Rotating before bounding: an Ising model with transverse fields on some sites on a triangle

Each site has a spin ½ with Pauli matrices X, Y, Z, and a string is a product of these. Enclose the lowest eigenvalue E₀ of
  (a) H = −3Z₁Z₂ − 3Z₁Z₃ − 3Z₂Z₃ − 4X₂
  (b) H = −Z₁Z₂ − Z₁Z₃ − Z₂Z₃ − X₁ − 2X₂
  (c) H = −Z₁Z₂ − Z₁Z₃ − Z₂Z₃ − 3X₃
  (d) H = −Z₁Z₂ − Z₁Z₃ − Z₂Z₃ − 2X₂

Bounds, including intermediate ones, are rounded outwards (lower ones down, upper ones up). Percentages come from the rounded numbers as printed.

(a) A sum Σ aP of mutually anticommuting strings squares to Σ a², so it is at least −√(Σ a²). Splitting the terms into such groups,
  −4X₂ − 3Z₁Z₂ ≥ −√(16 + 9) = −5
  −3Z₁Z₃ − 3Z₂Z₃ ≥ −6 (term by term)
and E₀ ≥ −11.

A unitary U = exp(iθG/2) keeps the spectrum but changes this bound, so G and θ can be chosen to improve it. A string P that anticommutes with G becomes U†PU = cP + i·sPG, where c = cos θ and s = sin θ. G = Z₁Y₂ with c = 0.6, s = −0.8 sends
  −3Z₁Z₂ → −1.8Z₁Z₂ + 2.4X₂, −3Z₂Z₃ → −1.8Z₂Z₃ + 2.4Z₁X₂Z₃, −4X₂ → −2.4X₂ − 3.2Z₁Z₂
and gives H′ = −5Z₁Z₂ − 3Z₁Z₃ − 1.8Z₂Z₃ + 2.4Z₁X₂Z₃.

Grouping again,
  −5Z₁Z₂ + 2.4Z₁X₂Z₃ ≥ −5.547
  −3Z₁Z₃ ≥ −3
  −1.8Z₂Z₃ ≥ −1.8
so E₀ ≥ −10.347.

For an upper bound, use the original H and take the state (unnormalized, with Z = 1 on ↑):
  3|↑↑↑⟩ + |↑↓↑⟩ on sites 1, 2 and 3, with ⟨X₂⟩ = 3/5, ⟨Z₁Z₂⟩ = ⟨Z₂Z₃⟩ = 4/5, ⟨Z₁Z₃⟩ = 1
This gives ⟨H⟩ = −3·(4/5) − 3 − 3·(4/5) − 4·(3/5) = −51/5 = −10.2.

Hence −10.347 ≤ E₀ ≤ −10.2, a gap of 1.4% of the trial energy's depth below the spectrum's mean (at 0). Numerically (uncertified) E₀ ≈ −10.2111, so the lower bound has 92% of the slack.

(b) Grouping the terms,
  −X₁ − Z₁Z₂ ≥ −√(1 + 1) = −√2
  −2X₂ − Z₂Z₃ ≥ −√(4 + 1) = −√5
  −Z₁Z₃ ≥ −1
and E₀ ≥ −1 − √2 − √5 ≥ −4.6503.

G = Z₁Y₂ with c = 0.96, s = 0.28 sends
  −Z₁Z₂ → −0.96Z₁Z₂ − 0.28X₂, −Z₂Z₃ → −0.96Z₂Z₃ − 0.28Z₁X₂Z₃, −X₁ → −0.96X₁ − 0.28Y₁Y₂, −2X₂ → −1.92X₂ + 0.56Z₁Z₂
and gives H′ = −0.4Z₁Z₂ − 2.2X₂ − Z₁Z₃ − 0.96Z₂Z₃ − 0.28Z₁X₂Z₃ − 0.96X₁ − 0.28Y₁Y₂.
G = Y₁Z₃ with c = 0.6, s = −0.8 sends
  −0.4Z₁Z₂ → −0.24Z₁Z₂ + 0.32X₁Z₂Z₃, −Z₁Z₃ → −0.6Z₁Z₃ + 0.8X₁, −0.28Z₁X₂Z₃ → −0.168Z₁X₂Z₃ + 0.224X₁X₂, −0.96X₁ → −0.576X₁ − 0.768Z₁Z₃
and gives H″ = −0.24Z₁Z₂ + 0.32X₁Z₂Z₃ − 2.2X₂ − 1.368Z₁Z₃ + 0.224X₁ − 0.96Z₂Z₃ − 0.168Z₁X₂Z₃ + 0.224X₁X₂ − 0.28Y₁Y₂.

Grouping again,
  0.224X₁ − 0.24Z₁Z₂ − 0.168Z₁X₂Z₃ ≥ −0.369
  −2.2X₂ − 0.28Y₁Y₂ − 0.96Z₂Z₃ ≥ −2.417
  0.224X₁X₂ − 1.368Z₁Z₃ + 0.32X₁Z₂Z₃ ≥ −1.423
so E₀ ≥ −4.209.

For an upper bound, use the original H and take the state:
  7|↑↑↑⟩ + 3|↑↓↑⟩ + 2|↓↑↑⟩ + |↓↓↑⟩ on sites 1, 2 and 3, with ⟨X₁⟩ = 34/63, ⟨X₂⟩ = 46/63, ⟨Z₁Z₂⟩ = 37/63, ⟨Z₁Z₃⟩ = 53/63, ⟨Z₂Z₃⟩ = 43/63
This gives ⟨H⟩ = −37/63 − 53/63 − 43/63 − 34/63 − 2·(46/63) = −37/9 ≤ −4.1111.

Hence −4.209 ≤ E₀ ≤ −4.1111, a gap of 2.4% of the trial energy's depth below the spectrum's mean (at 0). Numerically E₀ ≈ −4.1230, so the lower bound has 88% of the slack.

(c) Grouping the terms,
  −3X₃ − Z₁Z₃ ≥ −√(9 + 1) = −√10
  −Z₁Z₂ − Z₂Z₃ ≥ −2 (term by term)
and E₀ ≥ −2 − √10 ≥ −5.1623.

G = Z₁Y₃ with c = 0.96, s = 0.28 sends
  −Z₁Z₃ → −0.96Z₁Z₃ − 0.28X₃, −Z₂Z₃ → −0.96Z₂Z₃ − 0.28Z₁Z₂X₃, −3X₃ → −2.88X₃ + 0.84Z₁Z₃
and gives H′ = −Z₁Z₂ − 0.12Z₁Z₃ − 3.16X₃ − 0.96Z₂Z₃ − 0.28Z₁Z₂X₃.

Grouping again,
  −Z₁Z₂ ≥ −1
  −3.16X₃ − 0.96Z₂Z₃ ≥ −3.303
  −0.28Z₁Z₂X₃ − 0.12Z₁Z₃ ≥ −0.305
so E₀ ≥ −4.608.

For an upper bound, use the original H and take the state:
  2|↑↑↑⟩ + |↑↑↓⟩ on sites 1, 2 and 3, with ⟨X₃⟩ = 4/5, ⟨Z₁Z₂⟩ = 1, ⟨Z₁Z₃⟩ = ⟨Z₂Z₃⟩ = 3/5
This gives ⟨H⟩ = −1 − 3/5 − 3/5 − 3·(4/5) = −23/5 = −4.6.

Hence −4.608 ≤ E₀ ≤ −4.6, a gap of 0.17% of the trial energy's depth below the spectrum's mean (at 0). Numerically E₀ ≈ −4.60555, so the upper bound has 69% of the slack.

(d) Grouping the terms,
  −2X₂ − Z₁Z₂ ≥ −√(4 + 1) = −√5
  −Z₁Z₃ − Z₂Z₃ ≥ −2 (term by term)
and E₀ ≥ −2 − √5 ≥ −4.2361.

G = Z₁Y₂ with c = 0.96, s = 0.28 sends
  −Z₁Z₂ → −0.96Z₁Z₂ − 0.28X₂, −Z₂Z₃ → −0.96Z₂Z₃ − 0.28Z₁X₂Z₃, −2X₂ → −1.92X₂ + 0.56Z₁Z₂
and gives H′ = −0.4Z₁Z₂ − 2.2X₂ − Z₁Z₃ − 0.96Z₂Z₃ − 0.28Z₁X₂Z₃.

Grouping again,
  −2.2X₂ − 0.96Z₂Z₃ ≥ −2.401
  −0.4Z₁Z₂ − 0.28Z₁X₂Z₃ ≥ −0.489
  −Z₁Z₃ ≥ −1
so E₀ ≥ −3.89.

For an upper bound, use the original H and take the state:
  5|↑↑↑⟩ + 2|↑↓↑⟩ on sites 1, 2 and 3, with ⟨X₂⟩ = 20/29, ⟨Z₁Z₂⟩ = ⟨Z₂Z₃⟩ = 21/29, ⟨Z₁Z₃⟩ = 1
This gives ⟨H⟩ = −21/29 − 1 − 21/29 − 2·(20/29) = −111/29 ≤ −3.8275.

Hence −3.89 ≤ E₀ ≤ −3.8275, a gap of 1.6% of the trial energy's depth below the spectrum's mean (at 0). Numerically E₀ ≈ −3.8284, so the lower bound has 99% of the slack.